The curvature of the energy in N for atoms coupled to cavities on a pentagonal bipyramid

The bonds ⟨ij⟩ are 1–2, 1–5, 1–6, 1–7, 2–3, 2–6, 2–7, 3–4, 3–6, 3–7, 4–5, 4–6, 4–7, 5–6, 5–7. N bosonic excitations hop by −Σ t(bᵢ†bⱼ + bⱼ†bᵢ). On sites 1, 2, 3, 4 and 5 a two-level atom holds at most one, at energy δ, and elsewhere a cavity holds any number, at energy 0. With E(N) the lowest eigenvalue, is G = E(N + 1) + E(N − 1) − 2E(N) positive?
  (a) N = 2; t = 1; δ = −4
  (b) N = 2; t = 1; δ = −3

Bounds are rounded outwards (lower ones down, upper ones up). Percentages come from the rounded numbers as printed.

(a) Take N = 1. Use the symmetric wavefunction ψ of the N positions, labelled by the sites' occupations. A hop from a site with n bosons then carries a factor n. No off-diagonal element is positive, so by Perron–Frobenius some ground state is nonnegative and has every symmetry. Up to the site permutations (1 2 3 4 5), (6 7) and (1 2)(3 5), the amplitudes (with their weights) are ψ₁ on 1000000 (5), ψ₂ on 0000010 (2). The weight w counts the configurations that share an amplitude, times N!/Π nᵢ!. H is symmetric for the squared norm Σ wψ², and ⟨H⟩ = Σ wψ(Hψ)/Σ wψ². On the amplitudes, H acts as
  (Hψ)₁ = −6ψ₁ − 2ψ₂
  (Hψ)₂ = −5ψ₁
For any positive ψ, the lowest level is a weighted average of the entry-by-entry ratios Hψ/ψ, as the overlap of ψ with that nonnegative ground state shows. So the least ratio is a lower bound (Barta), while ⟨H⟩ is an upper bound. ψ = (25, 17) gives Hψ = (−184, −125), with ratios of about −7.36, −7.35. The least gives E(1) ≥ −7.36, and ⟨H⟩ = (−23000 − 4250)/(3125 + 578) ≤ −7.3588.

Take N = 2. The amplitudes (with their weights) are ψ₁ on 1100000 (10), ψ₂ on 1010000 (10), ψ₃ on 1000010 (20), ψ₄ on 0000020 (2), ψ₅ on 0000011 (2). Now
  (Hψ)₁ = −8ψ₁ − 2ψ₂ − 4ψ₃
  (Hψ)₂ = −2ψ₁ − 10ψ₂ − 4ψ₃
  (Hψ)₃ = −2ψ₁ − 2ψ₂ − 6ψ₃ − ψ₄ − ψ₅
  (Hψ)₄ = −10ψ₃
  (Hψ)₅ = −10ψ₃
ψ = (20, 27, 15, 11, 11) gives Hψ = (−274, −370, −206, −150, −150), with ratios of about −13.7, −13.70, −13.73, −13.64, −13.64. The least gives E(2) ≥ −206/15 ≥ −13.7334, and ⟨H⟩ = (−54800 − 99900 − 61800 − 3300 − 3300)/(4000 + 7290 + 4500 + 242 + 242) ≤ −13.7089.

Take N = 3. The amplitudes (with their weights) are ψ₁ on 1110000 (30), ψ₂ on 1101000 (30), ψ₃ on 1100010 (60), ψ₄ on 1010010 (60), ψ₅ on 1000020 (30), ψ₆ on 1000011 (30), ψ₇ on 0000030 (2), ψ₈ on 0000021 (6). Now
  (Hψ)₁ = −12ψ₁ − 2ψ₂ − 4ψ₃ − 2ψ₄
  (Hψ)₂ = −2ψ₁ − 14ψ₂ − 2ψ₃ − 4ψ₄
  (Hψ)₃ = −2ψ₁ − ψ₂ − 8ψ₃ − 2ψ₄ − 2ψ₅ − 2ψ₆
  (Hψ)₄ = −ψ₁ − 2ψ₂ − 2ψ₃ − 10ψ₄ − 2ψ₅ − 2ψ₆
  (Hψ)₅ = −4ψ₃ − 4ψ₄ − 6ψ₅ − ψ₇ − ψ₈
  (Hψ)₆ = −4ψ₃ − 4ψ₄ − 6ψ₆ − 2ψ₈
  (Hψ)₇ = −15ψ₅
  (Hψ)₈ = −5ψ₅ − 10ψ₆
ψ = (29, 39, 19, 23, 15, 15, 12, 12) gives Hψ = (−548, −734, −355, −435, −282, −282, −225, −225), with ratios of about −18.90, −18.82, −18.68, −18.91, −18.8, −18.8, −18.75, −18.75. The least gives E(3) ≥ −435/23 ≥ −18.9131, and ⟨H⟩ = (−476760 − 858780 − 404700 − 600300 − 126900 − 126900 − 5400 − 16200)/(25230 + 45630 + 21660 + 31740 + 6750 + 6750 + 288 + 864) ≤ −18.8316.

Hence G ≥ −18.9131 − 7.36 − 2·(−13.7089) = 1.1447 and G ≤ −18.8316 − 7.3588 − 2·(−13.7334) = 1.2764, a range of 11% of the uncertified numerical value 1.227. So G > 0, and at any chemical potential μ strictly between −6.3489 and −5.2042, E − μN is lower at N = 2 than at 1 or 3.

(b) Take N = 1. Up to the site permutations (1 2 3 4 5), (6 7) and (1 2)(3 5), the amplitudes (with their weights) are ψ₁ on 1000000 (5), ψ₂ on 0000010 (2). Now
  (Hψ)₁ = −5ψ₁ − 2ψ₂
  (Hψ)₂ = −5ψ₁
ψ = (30, 23) gives Hψ = (−196, −150), with ratios of about −6.53, −6.52. The least gives E(1) ≥ −98/15 ≥ −6.5334, and ⟨H⟩ = (−29400 − 6900)/(4500 + 1058) ≤ −6.5311.

Take N = 2. The amplitudes (with their weights) are ψ₁ on 1100000 (10), ψ₂ on 1010000 (10), ψ₃ on 1000010 (20), ψ₄ on 0000020 (2), ψ₅ on 0000011 (2). Now
  (Hψ)₁ = −6ψ₁ − 2ψ₂ − 4ψ₃
  (Hψ)₂ = −2ψ₁ − 8ψ₂ − 4ψ₃
  (Hψ)₃ = −2ψ₁ − 2ψ₂ − 5ψ₃ − ψ₄ − ψ₅
  (Hψ)₄ = −10ψ₃
  (Hψ)₅ = −10ψ₃
ψ = (28, 37, 24, 20, 20) gives Hψ = (−338, −448, −290, −240, −240), with ratios of about −12.07, −12.11, −12.08, −12, −12. The least gives E(2) ≥ −448/37 ≥ −12.1082, and ⟨H⟩ = (−94640 − 165760 − 139200 − 9600 − 9600)/(7840 + 13690 + 11520 + 800 + 800) = −2792/231 ≤ −12.0865.

Take N = 3. The amplitudes (with their weights) are ψ₁ on 1110000 (30), ψ₂ on 1101000 (30), ψ₃ on 1100010 (60), ψ₄ on 1010010 (60), ψ₅ on 1000020 (30), ψ₆ on 1000011 (30), ψ₇ on 0000030 (2), ψ₈ on 0000021 (6). Now
  (Hψ)₁ = −9ψ₁ − 2ψ₂ − 4ψ₃ − 2ψ₄
  (Hψ)₂ = −2ψ₁ − 11ψ₂ − 2ψ₃ − 4ψ₄
  (Hψ)₃ = −2ψ₁ − ψ₂ − 6ψ₃ − 2ψ₄ − 2ψ₅ − 2ψ₆
  (Hψ)₄ = −ψ₁ − 2ψ₂ − 2ψ₃ − 8ψ₄ − 2ψ₅ − 2ψ₆
  (Hψ)₅ = −4ψ₃ − 4ψ₄ − 5ψ₅ − ψ₇ − ψ₈
  (Hψ)₆ = −4ψ₃ − 4ψ₄ − 5ψ₆ − 2ψ₈
  (Hψ)₇ = −15ψ₅
  (Hψ)₈ = −5ψ₅ − 10ψ₆
ψ = (30, 39, 23, 28, 21, 21, 19, 19) gives Hψ = (−496, −647, −377, −462, −347, −347, −315, −315), with ratios of about −16.53, −16.59, −16.39, −16.5, −16.52, −16.52, −16.58, −16.58. The least gives E(3) ≥ −647/39 ≥ −16.5898, and ⟨H⟩ = (−446400 − 756990 − 520260 − 776160 − 218610 − 218610 − 11970 − 35910)/(27000 + 45630 + 31740 + 47040 + 13230 + 13230 + 722 + 2166) ≤ −16.5132.

Hence G ≥ −16.5898 − 6.5334 − 2·(−12.0865) = 1.0498 and G ≤ −16.5132 − 6.5311 − 2·(−12.1082) = 1.1721, a range of 11% of the numerical value 1.128. So G > 0, and at any chemical potential μ strictly between −5.5531 and −4.5033, E − μN is lower at N = 2 than at 1 or 3.